Raising a lower bound with cutting planes, one fixed square at a time: the π electrons of the cation C=C(C)C=[OH+]

The cation C₄H₇O⁺ (SMILES C=C(C)C=[OH+], with its heavy atoms numbered from the left). Bond lengths in Å: C1–C2 1.36; C2–C4 1.42; C4–O 1.26. We keep 4 electrons in 4 localized RHF/6-31G* orbitals, and freeze the other 34. Filled in the mean field: 1 = π(C4–O), 2 = π(C1–C2–C4). Empty: 3 = π*(C4–O), 4 = π*(C1–C2).

Let a_p and b_p remove an up and a down electron from orbital p, and E_pq = a_p†a_q + b_p†b_q. Then H = Σ h_pq E_pq + ½ Σ (pq|rs) (E_pq E_rs − δ_qr E_ps) is defined by these rounded integrals, with h_pq = h_qp and (pq|rs) = (qp|rs) = (rs|pq). Any others are set to zero. That can drop small repulsion integrals. With that and the rounding, this H is only a model of the active space. Energies are in millihartree.
h11 = −1938, h22 = −1506, h33 = −1405, h44 = −1099, h12 = −78, h13 = 62, h14 = −31, h23 = −62, h24 = 108, h34 = 79
(11|11) = 677, (11|22) = 223, (11|33) = 430, (11|44) = 188, (22|22) = 428, (22|33) = 333, (22|44) = 427, (33|33) = 527, (33|44) = 273, (44|44) = 506
(12|12) = 9, (13|13) = 89, (14|14) = 6, (23|23) = 60, (24|24) = 114, (34|34) = 20
(11|12) = 20, (11|13) = −127, (11|14) = 39, (11|23) = 58, (11|24) = −36, (11|34) = −16, (22|12) = −11, (22|13) = 43, (22|14) = −8, (22|23) = −45, (22|24) = −35, (22|34) = 28, (33|12) = 32, (33|13) = 37, (33|14) = 12, (33|23) = 75, (33|24) = −62, (33|34) = 3, (44|12) = −24, (44|13) = 33, (44|14) = −21, (44|23) = −68, (44|24) = 37, (44|34) = 14
(12|13) = 9, (12|14) = 2, (12|23) = 21, (12|24) = −9, (12|34) = −3, (13|14) = −15, (13|23) = 12, (13|24) = −7, (13|34) = 7, (14|23) = 4, (14|24) = −17, (14|34) = 3, (23|24) = 2, (23|34) = −19, (24|34) = −39

E₀ is the lowest energy of this finite-basis H for 4 electrons with total spin 0. ⟨H⟩ is linear in the moments γ_pq = ⟨E_pq⟩ and Γ(pq|rs) = ⟨E_pq E_rs⟩ − δ_qr γ_ps, the spin-free one- and two-electron reduced density matrices (RDMs). As H is real, we can take the state to be real, with γ_pq = γ_qp and Γ(pq|rs) = Γ(rs|pq) = Γ(qp|sr). Minimizing ⟨H⟩ over all values of the moments that meet a chosen set of necessary conditions is a semidefinite program, and gives a lower bound (the variational 2-RDM method, or bootstrap).

Our operators are the excitations E_pq, the triplet excitations M_pq = √6 b_p†a_q, the singlet pairs S_pq = b_q a_p + b_p a_q, the triplet pairs T_pq = √6 a_q a_p, the hole pairs S† and T†, and c_p = √2 a_p and c†. The square roots only clear fractions. Averaging a state over all directions of its spin leaves γ and Γ unchanged, so we always do so, for trial states too. Then γ and Γ determine the averages of our operators' products, through ⟨a_p†a_q⟩ = γ_pq/2, ⟨a_p†b_r†b_s a_q⟩ = [2Γ(pq|rs) + Γ(ps|rq)]/6 and ⟨a_p†a_r†a_s a_q⟩ = [Γ(pq|rs) − Γ(ps|rq)]/6, and the same with a and b exchanged.

The N-representability conditions that we impose are:
- Sum rules, two for the number of electrons and one for the total spin: Σ γ_pp = 4, Σ_r Γ(pq|rr) = 3γ_pq and Σ_r Γ(pr|rq) = 0.
- The square O†O has ⟨O†O⟩ ≥ 0 for every real combination O of the operators in a chosen basis, so that their moment matrix ⟨A†B⟩ is positive semidefinite. It has a block for each type of operator, and the constant 1 counts as type E. Complete blocks give the P (S, T), Q (S†, T†) and G (E, M) conditions.

For a cubic operator O, the three-body terms cancel in the anticommutator {O†, O} = O†O + OO†, which we take as its square. So ⟨{O†, O}⟩ ≥ 0 is one more condition on the same moments (Erdahl). Cubic operators in the basis get blocks of their own, with entries ⟨{A†, B}⟩. The blocks Ec and Ma hold the products E_pq c_r (spin 1/2) and M_pq a_r (spin 3/2), and if complete they give the T2 condition. Sc and Ta hold S_pq c_r (spin 1/2) and T_pq a_r (spin 3/2), and give T1. Not all are independent, as S_pq c_r + S_qr c_p + S_rp c_q = 0.

This H is small enough to diagonalize, so we do that first. To make a trial state, we take the main kets of the exact lowest state, and optimize and round their amplitudes. This trial state, which we don't normalize, gives an upper bound. In its kets, pq creates the singlet pair a_p†b_q† + a_q†b_p†, and pp creates a_p†b_p†.
ψ = 1000|11 22⟩ − 162|11 44⟩ − 82|22 33⟩ − 54|11 33⟩ − 34|12 44⟩ + 31|11 24⟩ + 30|13 22⟩ + 22|22 34⟩ + 21|11 34⟩ − 19|14 22⟩ + 14|33 44⟩ − 13|14 23⟩ + 12|12 33⟩ − 9|11 23⟩ − 8|22 44⟩ − 7|13 44⟩ + 5|23 44⟩ − 4|24 33⟩
Its energy is U ≈ −4940.561, and its correlation energy, counted from its first ket, is 32. The orbitals hold 1.98, 1.94, 0.02 and 0.06 electrons. By the gap we mean U minus the lower bound, and by a gain or loss a rise or fall of the lower bound. We also use E₀ to judge our progress and decide when to stop.

We start with every linear and quadratic operator in the basis. The bound is then −4941.941.

Instead of enlarging the basis, we now add cutting planes: single conditions ⟨{O†, O}⟩ ≥ 0, in which O has up to 4 terms with fixed coefficients. The most violated cut on a few operators is the lowest eigenvector of their moment matrix at the minimizer. We also try 1 − θ times that matrix plus θ times the trial state's, which favours an O that nearly annihilates ψ. The eigenvectors are scaled and rounded to integers.

If the square averages to −v at the minimizer and to s in ψ, then moving the minimizer a fraction v/(v + s) of the way to ψ satisfies the cut. So its gain has the ceiling gap × v/(v + s). At each step we search the cubic operators for small sets that give a violated cut, and shortlist up to ten by cheap estimates that use ψ. We make their cuts for θ = 0, 0.5, 0.8 and 0.95, and discard any that the minimizer satisfies. We try the rest by solving again, and keep the best. Those that we show or work through are picked afterwards: the winner, and a random sample that favours cuts from the same set. Choices are made before rounding, and ties or very near ties are broken arbitrarily. Gains, losses and computed bounds follow from the rounded gaps, so a very small gain or loss shows as zero. Moments, matrix entries, weights and other diagnostics are each rounded from unrounded values, so they can disagree in the last digits, or show as zero when small. Numbers are computed in floating point unless they are called proved. Proved bounds are rounded outwards, and the windows between them come from the printed numbers, as do percentages. By the minimizer we mean the optimal moments, taken near their analytic centre if they aren't unique.

Step 1, showing only what we keep:
step | gap | θ | O | ⟨{O†, O}⟩ | in ψ | ceiling | gain
1 | 1.380 | 0.5 | 3 S23c1 + 2 S23c4 + 2 S33c1 − S44c1 | −0.16 | 0.078 | 0.93 | 0.468

The dual solution is a certificate: it writes ⟨H⟩ as the bound plus nonnegative terms, such as weighted squares. A term's slack is its value in ψ, so the slacks add up to the gap and show where the bound, or ψ, falls short. In a tight certificate, an operator's square can therefore have a large weight only if the operator nearly annihilates ψ. A certificate's split into squares isn't unique, so squares that we quote in different places can come from different splits.

Step 2. The gap is 0.912. We try 17 cuts, and show 6.
Terms with most slack, taking at most one from each block: the square of S23c1 + 0.67 S23c4 + 0.67 S33c1 − 0.33 S44c1 with weight 43 has 0.37; the square of S11† − 0.36 S22† + 0.36 S12† − 0.21 S13† + … with weight 86 has 0.08.
The minimizer has Γ(14|14) = −0.004 (−0.017 in ψ; coefficient 6 in ⟨H⟩, counting every term with this moment) and γ33 = 0.0257 (0.0238 in ψ). For A = S11c3, B = S22c3 and C = S44c3,
⟨{A†, A}⟩ = 8 − 8γ11 − 4γ33 + 4Γ(11|11) + 4Γ(11|33) = 0.026
⟨{A†, B}⟩ = 4Γ(12|12) = 0.0458, ⟨{B†, B}⟩ = 8 − 8γ22 − 4γ33 + 4Γ(22|22) + 4Γ(22|33) = 0.252
⟨{A†, C}⟩ = 4Γ(14|14) = −0.015, ⟨{B†, C}⟩ = 4Γ(24|24) = −1.259, ⟨{C†, C}⟩ = 8 − 4γ33 − 8γ44 + 4Γ(33|44) + 4Γ(44|44) = 7.66
In ψ, these entries are 0.03068; 0.05084, 0.26646; −0.0677, −1.251, 7.657.
θ | O | ⟨{O†, O}⟩ | in ψ | ceiling | gain
0 | 7A − 6B − C | −0.74 | 0.42 | 0.58 | 0.098
0.5 | 8A − 6B − C | −0.87 | 0.40 | 0.62 | 0.112
0.8 | 10A − 7B − C | −1.1 | 0.50 | 0.63 | 0.097
0.5 | 12 M21a2 − 4 M11a3 + 3 M21a4 + M42a3 | −0.75 | 0.26 | 0.68 | 0.104
0.95 | 6 M21a2 − 6 M22a4 + 2 M21a4 + M12a3 | −0.31 | 0.044 | 0.80 | 0.037
0.5 | 9 S11c3 − 7 S22c3 + 5 S24c3 − S44c3 | −1.7 | 0.51 | 0.70 | 0.127
We keep the square of 9 S11c3 − 7 S22c3 + 5 S24c3 − S44c3. To see why S22c3 and S44c3 go together, note that (S22c3)†|11 44⟩ = (S44c3)†|11 22⟩. These kets have amplitudes −162 and 1000 in ψ, so they cancel in the adjoint of S22c3 + 0.16 S44c3. Its square averages to 0.062 in ψ, against 0.27 for S22c3 alone.

Step 3. The gap is 0.785. We try 23 cuts, and show 6.
The minimizer has Γ(12|23) = −0.060 (−0.052 in ψ; coefficient 42 in ⟨H⟩) and γ13 = 0.062 (0.054 in ψ; coefficient 124 in ⟨H⟩). For A = S23c4, B = S14c2, C = S22c3 and D = S33c2,
⟨{A†, A}⟩ = 4 − 2γ22 − 2γ33 − 2γ44 + 2Γ(22|33) + Γ(22|44) + 2Γ(23|32) + Γ(33|44) = 0.0082
⟨{A†, B}⟩ = γ13 − Γ(12|23) − Γ(13|22) − Γ(13|44) − Γ(14|43) = 0.00478, ⟨{B†, B}⟩ = 4 − 2γ11 − 2γ22 − 2γ44 + Γ(11|22) + 2Γ(11|44) + 2Γ(14|41) + Γ(22|44) = 0.01154
⟨{A†, C}⟩ = 2γ24 − 2Γ(22|24) + 2Γ(23|34) = −0.030, ⟨{B†, C}⟩ = −2Γ(12|43) − 2Γ(13|42) = 0.0321, ⟨{C†, C}⟩ = 8 − 8γ22 − 4γ33 + 4Γ(22|22) + 4Γ(22|33) = 0.261
⟨{A†, D}⟩ = 2γ34 + 2Γ(23|42) − 2Γ(33|34) = −0.017, ⟨{B†, D}⟩ = 4Γ(13|43) = 0.0151, ⟨{C†, D}⟩ = 4γ23 − 4Γ(22|23) − 4Γ(23|33) = 0.01, ⟨{D†, D}⟩ = 8 − 4γ22 − 8γ33 + 4Γ(22|33) + 4Γ(33|33) = 0.263
In ψ, these entries are 0.0070; 0.00266, 0.0097; −0.0247, 0.0225, 0.266; −0.013, 0.008, 0.01, 0.27.
θ | O | ⟨{O†, O}⟩ | in ψ | ceiling | gain
0 | 9A − 8B + 2C + D | −0.59 | 0.21 | 0.58 | 0.091
0.5 | 10A − 8B + 2C + D | −0.67 | 0.17 | 0.63 | 0.097
0.8 | 12A − 9B + 2C + D | −0.85 | 0.14 | 0.67 | 0.087
0.95 | 13A − 9B + 2C + D | −0.88 | 0.14 | 0.68 | 0.074
0.8 | 15 M21a2 + 5 M22a3 + 3 M21a4 + 2 M42a3 | −0.59 | 0.24 | 0.56 | 0.031
0.8 | 14 M43a4 + 10 M41a3 + 5 M42a3 + 3 M31a4 | −1.3 | 0.25 | 0.66 | 0.017
We keep the square of 10 S23c4 − 8 S14c2 + 2 S22c3 + S33c2. Since S14c2 takes an electron from the nearly empty π*(C1–C2), and its adjoint puts an electron into the nearly full π(C4–O), both nearly annihilate ψ, and its square averages to only 0.010 there.

Step 4. The gap is 0.688. We try 11 cuts, and show 5.
Slack in each block or other part of the certificate, leaving out any that rounds to zero: E 0.07, M 0.04, S 0.11, S† 0.14, T 0.02, T† 0.02, cuts 0.29.
The minimizer has Γ(11|23) = −0.060 (−0.029 in ψ; coefficient 116 in ⟨H⟩). For A = S23c1, B = S24c1 and C = S33c1,
⟨{A†, A}⟩ = 4 − 2γ11 − 2γ22 − 2γ33 + Γ(11|22) + Γ(11|33) + 2Γ(22|33) + 2Γ(23|32) = 0.0105
⟨{A†, B}⟩ = −2γ34 + Γ(11|34) + 2Γ(22|34) + 2Γ(23|42) = −0.00992, ⟨{B†, B}⟩ = 4 − 2γ11 − 2γ22 − 2γ44 + Γ(11|22) + Γ(11|44) + 2Γ(22|44) + 2Γ(24|42) = 0.0131
⟨{A†, C}⟩ = −4γ23 + 2Γ(11|23) + 4Γ(23|33) = −0.0024, ⟨{B†, C}⟩ = 4Γ(23|43) = −0.0104, ⟨{C†, C}⟩ = 8 − 4γ11 − 8γ33 + 4Γ(11|33) + 4Γ(33|33) = 0.034
In ψ, these entries are 0.0077; −0.00681, 0.0113; −0.0002, −0.0113, 0.0355.
θ | O | ⟨{O†, O}⟩ | in ψ | ceiling | gain
0 | 3A + 3B + C | −0.0090 | 0.015 | 0.258 | 0.002
0.5 | 9 M21a2 + 6 M11a2 − 5 M41a3 − 2 M31a4 | −0.19 | 0.28 | 0.278 | 0.007
0.5 | 5 M32a4 − 4 M43a4 − 3 M41a3 − 2 M31a4 | −0.063 | 0.058 | 0.36 | 0.004
0.8 | 14 S13c4 − 7 S22c4 + 7 S23c4 + S33c2 | −0.063 | 0.44 | 0.086 | 0.000
0 | 7 S44c2 + 5 S24c3 − 5 S33c1 − 3 S33c2 | −0.21 | 0.22 | 0.34 | 0.010
We keep the square of 7 S44c2 + 5 S24c3 − 5 S33c1 − 3 S33c2. Since S33c1 takes an electron from the nearly empty π*(C4–O), and its adjoint puts an electron into the nearly full π(C4–O), both nearly annihilate ψ, and its square averages to only 0.035 there.

Step 5. The gap is 0.678. We try 9 cuts, and show 4.
Terms with most slack: the square of S23c1 + 0.67 S23c4 + 0.67 S33c1 − 0.33 S44c1 with weight 20 has 0.18; the square of S22† + 0.41 S24† − 0.3 S12† + 0.19 S44† + … with weight 53 has 0.10.
The minimizer has Γ(33|44) = 0.007 (0.004 in ψ) and Γ(44|44) = 0.0566 (0.0554 in ψ). For A = M32a4, B = M42a4, C = M43a4 and D = M31a4,
⟨{A†, A}⟩ = 3γ33 − 2Γ(22|33) + Γ(22|44) − Γ(23|32) − Γ(24|42) − 2Γ(33|44) − Γ(34|43) = 0.02653
⟨{A†, B}⟩ = 3γ34 − 2Γ(22|34) − Γ(23|42) − 3Γ(34|44) = −0.00173, ⟨{B†, B}⟩ = 3γ44 − Γ(22|44) − 2Γ(24|42) − 3Γ(44|44) = 0.0107
⟨{A†, C}⟩ = −3Γ(23|43) = 0.00764, ⟨{B†, C}⟩ = −Γ(23|44) − 2Γ(24|43) = −0.00333, ⟨{C†, C}⟩ = 3γ44 − Γ(33|44) − 2Γ(34|43) − 3Γ(44|44) = 0.0112
⟨{A†, D}⟩ = −2Γ(12|33) + Γ(12|44) − Γ(13|32) − Γ(14|42) = 0.0492, ⟨{B†, D}⟩ = −2Γ(12|43) − Γ(13|42) = 0.0265, ⟨{C†, D}⟩ = −3Γ(13|43) = −0.0106, ⟨{D†, D}⟩ = 3γ33 − 2Γ(11|33) + Γ(11|44) − Γ(13|31) − Γ(14|41) − 2Γ(33|44) − Γ(34|43) = 0.2003
In ψ, these entries are 0.02662; −0.00206, 0.0093; 0.00848, −0.00323, 0.0096; 0.0459, 0.0210, −0.0060, 0.2022.
θ | O | ⟨{O†, O}⟩ | in ψ | ceiling | gain
0 | 5A + 4B − 4C − 2D | −0.031 | 0.11 | 0.149 | 0.001
0.5 | 8A + 7B − 7C − 3D | −0.069 | 0.25 | 0.147 | 0.001
0 | 8 M43a4 + 7 M33a4 − 4 M32a4 − M21a4 | −0.10 | 0.11 | 0.32 | 0.008
0.95 | 4 M32a4 − 3 M41a3 + 3 M42a4 − 2 M31a4 | −0.0094 | 0.065 | 0.086 | 0.000
We keep the square of 8 M43a4 + 7 M33a4 − 4 M32a4 − M21a4.

Step 6. The gap is 0.670. We try 14 cuts, and show 6.
The minimizer has Γ(11|23) = −0.049 (−0.029 in ψ; coefficient 116 in ⟨H⟩). For A = S23c1, B = S33c1, C = S44c2 and D = S44c1,
⟨{A†, A}⟩ = 4 − 2γ11 − 2γ22 − 2γ33 + Γ(11|22) + Γ(11|33) + 2Γ(22|33) + 2Γ(23|32) = 0.0108
⟨{A†, B}⟩ = −4γ23 + 2Γ(11|23) + 4Γ(23|33) = −0.0041, ⟨{B†, B}⟩ = 8 − 4γ11 − 8γ33 + 4Γ(11|33) + 4Γ(33|33) = 0.0355
⟨{A†, C}⟩ = −2Γ(14|34) = 0.0040, ⟨{B†, C}⟩ = 0, ⟨{C†, C}⟩ = 8 − 4γ22 − 8γ44 + 4Γ(22|44) + 4Γ(44|44) = 0.0335
⟨{A†, D}⟩ = 4Γ(24|34) = 0.0295, ⟨{B†, D}⟩ = 4Γ(34|34) = 0.0627, ⟨{C†, D}⟩ = −4γ12 + 4Γ(12|44) = 0.0565, ⟨{D†, D}⟩ = 8 − 4γ11 − 8γ44 + 4Γ(11|44) + 4Γ(44|44) = 0.266
In ψ, these entries are 0.0077; −0.00015, 0.0355; 0.0038, 0, 0.0335; 0.0227, 0.0657, 0.0544, 0.2693.
θ | O | ⟨{O†, O}⟩ | in ψ | ceiling | gain
0 | 5A + 4B + 3C − 2D | −0.11 | 0.089 | 0.37 | 0.040
0.8 | 6A + 4B + 3C − 2D | −0.12 | 0.10 | 0.37 | 0.029
0 | 12 M31a3 − 7 M22a4 − 7 M41a3 − 4 M42a3 | −0.11 | 0.48 | 0.125 | 0.001
0.5 | 4 M32a4 − 3 M41a3 + 3 M42a4 − 2 M31a4 | −0.035 | 0.065 | 0.235 | 0.003
0.8 | 29 M41a3 + 20 M41a4 + 7 M42a3 + 6 M31a4 | −0.80 | 0.51 | 0.41 | 0.003
0 | 7 S24c1 + 5 S23c1 + 4 S33c1 + S33c2 | −0.081 | 0.073 | 0.35 | 0.010
We keep the square of 5 S23c1 + 4 S33c1 + 3 S44c2 − 2 S44c1.

Step 7. The gap is 0.630. We try 16 cuts, and show 7.
The minimizer has Γ(33|44) = 0.009 (0.004 in ψ) and Γ(12|43) = −0.0131 (−0.0098 in ψ; coefficient −6 in ⟨H⟩). For A = M32a4, B = M42a4, C = M31a4 and D = M42a3,
⟨{A†, A}⟩ = 3γ33 − 2Γ(22|33) + Γ(22|44) − Γ(23|32) − Γ(24|42) − 2Γ(33|44) − Γ(34|43) = 0.0264
⟨{A†, B}⟩ = 3γ34 − 2Γ(22|34) − Γ(23|42) − 3Γ(34|44) = −0.00105, ⟨{B†, B}⟩ = 3γ44 − Γ(22|44) − 2Γ(24|42) − 3Γ(44|44) = 0.0104
⟨{A†, C}⟩ = −2Γ(12|33) + Γ(12|44) − Γ(13|32) − Γ(14|42) = 0.0470, ⟨{B†, C}⟩ = −2Γ(12|43) − Γ(13|42) = 0.0300, ⟨{C†, C}⟩ = 3γ33 − 2Γ(11|33) + Γ(11|44) − Γ(13|31) − Γ(14|41) − 2Γ(33|44) − Γ(34|43) = 0.194
⟨{A†, D}⟩ = −3Γ(34|34) = −0.0480, ⟨{B†, D}⟩ = Γ(22|34) − Γ(23|42) − 3Γ(34|44) = 0.0063, ⟨{C†, D}⟩ = 0, ⟨{D†, D}⟩ = 3γ44 + Γ(22|33) − 2Γ(22|44) − Γ(23|32) − Γ(24|42) − 2Γ(33|44) − Γ(34|43) = 0.194
In ψ, these entries are 0.02662; −0.00206, 0.0093; 0.0459, 0.02104, 0.2022; −0.04926, 0.00933, 0, 0.202.
θ | O | ⟨{O†, O}⟩ | in ψ | ceiling | gain
0 | 8A + 7B − 3C + 2D | −0.27 | 0.15 | 0.41 | 0.021
0.5 | 9A + 7B − 3C + 2D | −0.31 | 0.11 | 0.47 | 0.023
0.95 | 10A + 8B − 3C + 2D | −0.32 | 0.12 | 0.46 | 0.016
0.95 | 26 M11a3 + 10 M33a4 + 6 M12a3 − 3 M21a4 | −1.4 | 0.07 | 0.60 | 0.033
0.5 | 8 S11c3 − 6 S22c3 − S44c1 − S44c3 | −0.50 | 0.14 | 0.49 | 0.080
0.8 | 14 S14c3 − 8 S12c3 − 5 S33c1 − 2 S33c2 | −0.50 | 0.32 | 0.38 | 0.018
0.5 | 9 S33c1 − 8 S14c3 + 3 S33c2 − 2 S44c1 | −0.34 | 0.22 | 0.38 | 0.015
We keep the square of 8 S11c3 − 6 S22c3 − S44c1 − S44c3.

Step 8. The gap is 0.550. We try 17 cuts, and show 6.
The minimizer has Γ(33|44) = 0.007 (0.004 in ψ) and Γ(13|42) = −0.005 (−0.001 in ψ; coefficient −14 in ⟨H⟩). For A = M43a4, B = M42a4, C = M42a3 and D = M21a4,
⟨{A†, A}⟩ = 3γ44 − Γ(33|44) − 2Γ(34|43) − 3Γ(44|44) = 0.0107
⟨{A†, B}⟩ = −Γ(23|44) − 2Γ(24|43) = −0.0025, ⟨{B†, B}⟩ = 3γ44 − Γ(22|44) − 2Γ(24|42) − 3Γ(44|44) = 0.0092
⟨{A†, C}⟩ = Γ(23|34) − Γ(24|33) + 3Γ(24|44) = −0.0423, ⟨{B†, C}⟩ = Γ(22|34) − Γ(23|42) − 3Γ(34|44) = 0.0064, ⟨{C†, C}⟩ = 3γ44 + Γ(22|33) − 2Γ(22|44) − Γ(23|32) − Γ(24|42) − 2Γ(33|44) − Γ(34|43) = 0.1975
⟨{A†, D}⟩ = −Γ(12|43) − 2Γ(13|42) = 0.0211, ⟨{B†, D}⟩ = −3Γ(12|42) = 0.022, ⟨{C†, D}⟩ = 0, ⟨{D†, D}⟩ = 3γ22 − 2Γ(11|22) + Γ(11|44) − Γ(12|21) − Γ(14|41) − 2Γ(22|44) − Γ(24|42) = 0.195
In ψ, these entries are 0.009613; −0.00323, 0.00931; −0.03715, 0.00933, 0.202; 0.0127, 0.0204, 0, 0.200.
θ | O | ⟨{O†, O}⟩ | in ψ | ceiling | gain
0 | 14A + 6B + 3C − 2D | −0.47 | 0.31 | 0.33 | 0.025
0.5 | 15A + 7B + 3C − 2D | −0.53 | 0.27 | 0.36 | 0.026
0.8 | 17A + 8B + 3C − 2D | −0.59 | 0.26 | 0.38 | 0.022
0.95 | 10 M11a2 + 5 M21a2 + 4 M21a3 − M31a4 | −0.16 | 0.10 | 0.34 | 0.009
0 | 9 S14c2 − 8 S23c1 + 2 S11c4 | −0.055 | 0.094 | 0.203 | 0.003
0.95 | 8 S14c3 − 6 S23c4 + 2 S22c4 − S33c2 | −0.017 | 0.18 | 0.047 | 0.000
We keep the square of 15 M43a4 + 7 M42a4 + 3 M42a3 − 2 M21a4.

Step 9. The gap is 0.524. We try 13 cuts, and show 6.
The minimizer has Γ(11|23) = −0.059 (−0.029 in ψ; coefficient 116 in ⟨H⟩). For A = S23c1, B = S24c1, C = S24c3 and D = S33c1,
⟨{A†, A}⟩ = 4 − 2γ11 − 2γ22 − 2γ33 + Γ(11|22) + Γ(11|33) + 2Γ(22|33) + 2Γ(23|32) = 0.0102
⟨{A†, B}⟩ = −2γ34 + Γ(11|34) + 2Γ(22|34) + 2Γ(23|42) = −0.00919, ⟨{B†, B}⟩ = 4 − 2γ11 − 2γ22 − 2γ44 + Γ(11|22) + Γ(11|44) + 2Γ(22|44) + 2Γ(24|42) = 0.0115
⟨{A†, C}⟩ = γ14 − Γ(12|24) + Γ(13|34) − Γ(14|22) = 0.00645, ⟨{B†, C}⟩ = −2γ13 + Γ(13|22) + Γ(13|44) = −0.0018, ⟨{C†, C}⟩ = 4 − 2γ22 − 2γ33 − 2γ44 + Γ(22|33) + 2Γ(22|44) + 2Γ(24|42) + Γ(33|44) = 0.0105
⟨{A†, D}⟩ = −4γ23 + 2Γ(11|23) + 4Γ(23|33) = −0.0017, ⟨{B†, D}⟩ = 4Γ(23|43) = −0.0106, ⟨{C†, D}⟩ = −2Γ(12|34) − 2Γ(14|32) = −0.0032, ⟨{D†, D}⟩ = 8 − 4γ11 − 8γ33 + 4Γ(11|33) + 4Γ(33|33) = 0.0355
In ψ, these entries are 0.0077; −0.00681, 0.0113; 0.0052, −0.00133, 0.0101; −0.00015, −0.0113, −0.0020, 0.0355.
θ | O | ⟨{O†, O}⟩ | in ψ | ceiling | gain
0 | 3A + 3B − C + D | −0.019 | 0.0061 | 0.40 | 0.011
0.5 | 8A + 7B − 3C + 2D | −0.12 | 0.026 | 0.43 | 0.009
0.95 | 12A + 10B − 4C + 3D | −0.26 | 0.052 | 0.44 | 0.009
0.8 | 11 M11a3 − 4 M11a4 + 2 M12a3 − 2 M21a4 | −0.16 | 0.035 | 0.43 | 0.009
0 | 5 M21a2 + 5 M22a4 + M42a3 | −0.084 | 0.042 | 0.35 | 0.004
0.5 | 3 S23c1 + 3 S24c1 + S33c1 | −0.0084 | 0.015 | 0.188 | 0.002
We keep the square of 3 S23c1 + 3 S24c1 − S24c3 + S33c1.

Step 10. The gap is 0.513. We try 14 cuts, and show 6.
Slack by part: E 0.08, M 0.04, S 0.08, S† 0.11, T 0.01, T† 0.01, cuts 0.18.
For A = M11a3, B = M11a4, C = M12a3 and D = M21a4,
⟨{A†, A}⟩ = 3γ11 − 3Γ(11|11) − Γ(11|33) − 2Γ(13|31) = 0.01233
⟨{A†, B}⟩ = −Γ(11|34) − 2Γ(13|41) = 0.00077, ⟨{B†, B}⟩ = 3γ11 − 3Γ(11|11) − Γ(11|44) − 2Γ(14|41) = 0.0133
⟨{A†, C}⟩ = −3Γ(11|12) + Γ(12|33) − Γ(13|32) = −0.0411, ⟨{B†, C}⟩ = Γ(12|43) − Γ(13|42) = −0.0093, ⟨{C†, C}⟩ = 3γ11 − 2Γ(11|22) − 2Γ(11|33) − Γ(12|21) − Γ(13|31) + Γ(22|33) − Γ(23|32) = 0.196
⟨{A†, D}⟩ = −2Γ(12|43) − Γ(13|42) = 0.02686, ⟨{B†, D}⟩ = 3γ12 − 3Γ(11|12) − 2Γ(12|44) − Γ(14|42) = −0.0367, ⟨{C†, D}⟩ = 0, ⟨{D†, D}⟩ = 3γ22 − 2Γ(11|22) + Γ(11|44) − Γ(12|21) − Γ(14|41) − 2Γ(22|44) − Γ(24|42) = 0.197
In ψ, these entries are 0.01147; −0.00016, 0.0129; −0.04054, −0.00834, 0.200; 0.02104, −0.03724, 0, 0.1998.
θ | O | ⟨{O†, O}⟩ | in ψ | ceiling | gain
0 | 5A − 2B + C − D | −0.050 | 0.010 | 0.43 | 0.018
0.8 | 16A − 7B + 3C − 3D | −0.50 | 0.077 | 0.44 | 0.017
0.95 | 22A − 9B + 4C − 4D | −0.91 | 0.14 | 0.44 | 0.016
0 | 7 M11a2 + 5 M21a2 + 3 M21a3 − M31a4 | −0.054 | 0.10 | 0.180 | 0.004
0.8 | 16 S12c4 − 7 S14c2 − 4 S11c4 + 2 S22c3 | −0.24 | 0.31 | 0.224 | 0.003
0.95 | 15 S12c4 − 3 S11c4 − 3 S33c1 + S22c3 | −0.22 | 0.13 | 0.32 | 0.009
We keep the square of 5 M11a3 − 2 M11a4 + M12a3 − M21a4.

Step 11. The gap is 0.495. We try 12 cuts, and show 6.
Terms with most slack: the square of S23c1 + 0.8 S33c1 + 0.6 S44c2 − 0.4 S44c1 with weight 24 has 0.08; the square of S22† − 0.39 S12† + 0.37 S11† + 0.34 S24† + … with weight 41 has 0.08.
The minimizer has Γ(12|22) = 0.0019 (0.0008 in ψ; coefficient −22 in ⟨H⟩) and Γ(11|12) = 0.0125 (0.0115 in ψ; coefficient 40 in ⟨H⟩). For A = M21a2, B = M11a2, C = M41a3 and D = M31a4,
⟨{A†, A}⟩ = 3γ22 − Γ(11|22) − 2Γ(12|21) − 3Γ(22|22) = 0.01004
⟨{A†, B}⟩ = 3γ12 − 3Γ(11|12) − 3Γ(12|22) = −0.00794, ⟨{B†, B}⟩ = 3γ11 − 3Γ(11|11) − Γ(11|22) − 2Γ(12|21) = 0.0121
⟨{A†, C}⟩ = −Γ(22|34) − 2Γ(23|42) = 0.00717, ⟨{B†, C}⟩ = −Γ(12|34) − 2Γ(14|32) = −0.0064, ⟨{C†, C}⟩ = 3γ44 + Γ(11|33) − 2Γ(11|44) − Γ(13|31) − Γ(14|41) − 2Γ(33|44) − Γ(34|43) = 0.0258
⟨{A†, D}⟩ = −Γ(22|34) − 2Γ(23|42) = 0.0072, ⟨{B†, D}⟩ = −Γ(12|43) − 2Γ(13|42) = 0.0181, ⟨{C†, D}⟩ = −3Γ(34|34) = −0.0492, ⟨{D†, D}⟩ = 3γ33 − 2Γ(11|33) + Γ(11|44) − Γ(13|31) − Γ(14|41) − 2Γ(33|44) − Γ(34|43) = 0.199
In ψ, these entries are 0.00815; −0.00513, 0.0095; 0.00515, −0.0056, 0.0252; 0.00515, 0.0127, −0.0493, 0.202.
θ | O | ⟨{O†, O}⟩ | in ψ | ceiling | gain
0 | 9A + 6B − 5C − 2D | −0.11 | 0.28 | 0.140 | 0.004
0.5 | 10A + 7B − 5C − 2D | −0.12 | 0.33 | 0.132 | 0.003
0.8 | 10A + 6B − 5C − 2D | −0.11 | 0.30 | 0.133 | 0.003
0.95 | 11A + 7B − 5C − 2D | −0.12 | 0.36 | 0.124 | 0.003
0 | 5 S12c3 − 5 S24c3 + 3 S12c4 + 2 S22c3 | −0.033 | 0.080 | 0.145 | 0.001
0.5 | 5 S44c2 + 4 S24c3 − 3 S33c1 − 2 S33c2 | −0.011 | 0.11 | 0.045 | 0.001
We keep the square of 9 M21a2 + 6 M11a2 − 5 M41a3 − 2 M31a4.

Step 12. The gap is 0.491. We try 2 cuts.
The minimizer has Γ(11|23) = −0.055 (−0.029 in ψ; coefficient 116 in ⟨H⟩). For A = S33c1, B = S23c1, C = S44c1 and D = S33c2,
⟨{A†, A}⟩ = 8 − 4γ11 − 8γ33 + 4Γ(11|33) + 4Γ(33|33) = 0.0354
⟨{A†, B}⟩ = −4γ23 + 2Γ(11|23) + 4Γ(23|33) = −0.00232, ⟨{B†, B}⟩ = 4 − 2γ11 − 2γ22 − 2γ33 + Γ(11|22) + Γ(11|33) + 2Γ(22|33) + 2Γ(23|32) = 0.01055
⟨{A†, C}⟩ = 4Γ(34|34) = 0.0662, ⟨{B†, C}⟩ = 4Γ(24|34) = 0.0299, ⟨{C†, C}⟩ = 8 − 4γ11 − 8γ44 + 4Γ(11|44) + 4Γ(44|44) = 0.268
⟨{A†, D}⟩ = −4γ12 + 4Γ(12|33) = −0.0608, ⟨{B†, D}⟩ = 2γ13 + 2Γ(12|23) − 2Γ(13|33) = 0.0138, ⟨{C†, D}⟩ = 0, ⟨{D†, D}⟩ = 8 − 4γ22 − 8γ33 + 4Γ(22|33) + 4Γ(33|33) = 0.266
In ψ, these entries are 0.0355; −0.00015, 0.0077; 0.0657, 0.0227, 0.269; −0.0612, 0.0151, 0, 0.270.
θ | O | ⟨{O†, O}⟩ | in ψ | ceiling | gain
0 | 11A + 10B − 4C + 2D | −0.16 | 0.73 | 0.088 | 0.003
0.5 | 6B + 6A − 2C + D | −0.045 | 0.22 | 0.083 | 0.003
We keep the square of 11 S33c1 + 10 S23c1 − 4 S44c1 + 2 S33c2.

Step 13, showing only what we keep:
step | gap | θ | O | ⟨{O†, O}⟩ | in ψ | ceiling | gain
13 | 0.488 | 0.95 | 13 S24c1 + 10 S23c1 + 6 S33c1 + S33c2 | −0.25 | 0.14 | 0.31 | 0.026

With 13 cuts, the bound is −4941.023 and the gap is 0.462. We stop here, because our limited search finds no candidate that gains much, though a wider one might. These are the cuts' weights in the final certificate, and what each is now worth:
step | gain when added | weight now | loss if removed now
1 | 0.468 | 0 | 0.000
2 | 0.127 | 0 | 0.000
3 | 0.097 | 0.026 | 0.001
4 | 0.010 | 0 | 0.000
5 | 0.008 | 0 | 0.000
6 | 0.040 | 0.70 | 0.036
7 | 0.080 | 0.32 | 0.091
8 | 0.026 | 0.10 | 0.023
9 | 0.011 | 0 | 0.000
10 | 0.018 | 1.2 | 0.041
11 | 0.004 | 0.068 | 0.005
12 | 0.003 | 0.014 | 0.001
13 | 0.026 | 0.17 | 0.026
Putting the cuts' terms into the basis instead (25 more operators), so that the solver can choose the coefficients, leaves a gap of 0.188.

Completing every cubic block would leave a gap of 0.015.

The sum-of-squares certificate for the conditions that we chose, rounded to rational numbers and verified in exact arithmetic, proves E₀ ≥ −4941.024.

With the trial state, we have proved −4941.024 ≤ E₀ ≤ −4940.561, a window of 0.463, or 1.4% of ψ's correlation energy. Our earlier diagonalization gave E₀ ≈ −4940.576, so the lower bound is off by 0.448 and the upper by 0.015.